Relaxation rate of a birth–death process with pairwise autocatalysis

A count n = 0, 1, 2, … rises by one at rate b(n) = 16 + 0.25n(n − 1) (inflow + pairwise autocatalysis) and falls by one at rate d(n) = n(n − 1) + 8 min(n, 6) (pairwise competition + service). Bound the generator's gap Δ, with no cut-off on n.

Bounds are rounded outwards (lower ones down, upper ones up), and the constant B in Hardy's inequality is rounded up. Percentages come from the printed bounds.

For any observable f, the differences f(n+1) − f(n) decay under a tridiagonal matrix whose row n is −d(n), a(n) = b(n) + d(n+1), −b(n+1). Constants drop out, so its lowest level is Δ. A positive trial vector with successive ratios v(n) gives Chen's Barta-type bound Δ ≥ inf κ(n), κ = a(n) − d(n)/v(n−1) − b(n+1)v(n).
With v = 1, κ = 1.5n for n ≥ 6, and runs 8, 9.5, 11, 12.5, 14, 15.5, …. Its least value is at n = 0, so Δ ≥ 8.

From π(n+1)/π(n) = b(n)/d(n+1), the equilibrium π runs 0.16, 0.32, 0.28, 0.15, 0.062, 0.020, 0.0053, …, with median 2. Hardy's inequality gives Δ ≥ 1/(4B), where B is the largest product of a tail's probability and the resistance Σ1/(πb) between it and the median. From the unrounded π, the largest on each side are 0.1584 × 0.5918 for n ≤ 0 and 0.2431 × 0.2152 for n ≥ 3. So Δ ≥ 1/(4 × 0.0938) ≥ 2.66.

To force κ ≥ x, take p(n) = b(n+1)v(n) from the pivots p(n) = a(n) − x − b(n)d(n)/p(n−1):
n | b | d | a | p at x = 10.3, rounded down | at 10.4, up
0 | 16 | 0 | 24 | 13.7 | 13.6
1 | 16 | 8 | 34 | 14.3 | 14.2
2 | 16.5 | 18 | 46.5 | 15.4 | 15.2
3 | 17.5 | 30 | 61.5 | 17.1 | 16.6
4 | 19 | 44 | 79 | 19.8 | 18.3
5 | 21 | 60 | 99 | 25 | 19.8
6 | 23.5 | 78 | 113.5 | 29.8 | 10.6
7 | 26.5 | 90 | 130.5 | – | −104
As p(6) ≥ b(7), continue with v = 1. Then κ(7 + j) − 10.3 ≥ 1.5j + 0.2 ≥ 0, so Δ ≥ 10.3. The pivot −104 shows that a finite block has a level at or below 10.4, so Δ ≤ 10.4.

The same two tests, with x optimized:
pivots kept | tail v | Δ ≥ | Δ ≤ | width over the best upper bound | seconds
2 | 1 | 8.97 | 16.7 | 75% | 0.03
4 | 51/50 | 9.99 | 11.6 | 16% | 0.02
6 | 21/20 | 10.3336 | 10.52 | 1.8% | 0.02
7 | 1 | 10.3425 | 10.404 | 0.59% | 0.02
9 | 1 | 10.3431 | 10.3498 | 0.065% | 0.02
11 | 1 | 10.3435 | 10.3441 | 0.0058% | 0.03
13 | 1 | 10.3435 | 10.3437 | 0.0019% | 0.03

So 10.3435 ≤ Δ ≤ 10.3437, a width of 0.0019% of the upper bound. Hardy reaches 26% of that bound, and v = 1 reaches 77%. The test function n has ⟨b⟩/Var n ≈ 16.72/1.594, about 1.01 times that bound (uncertified).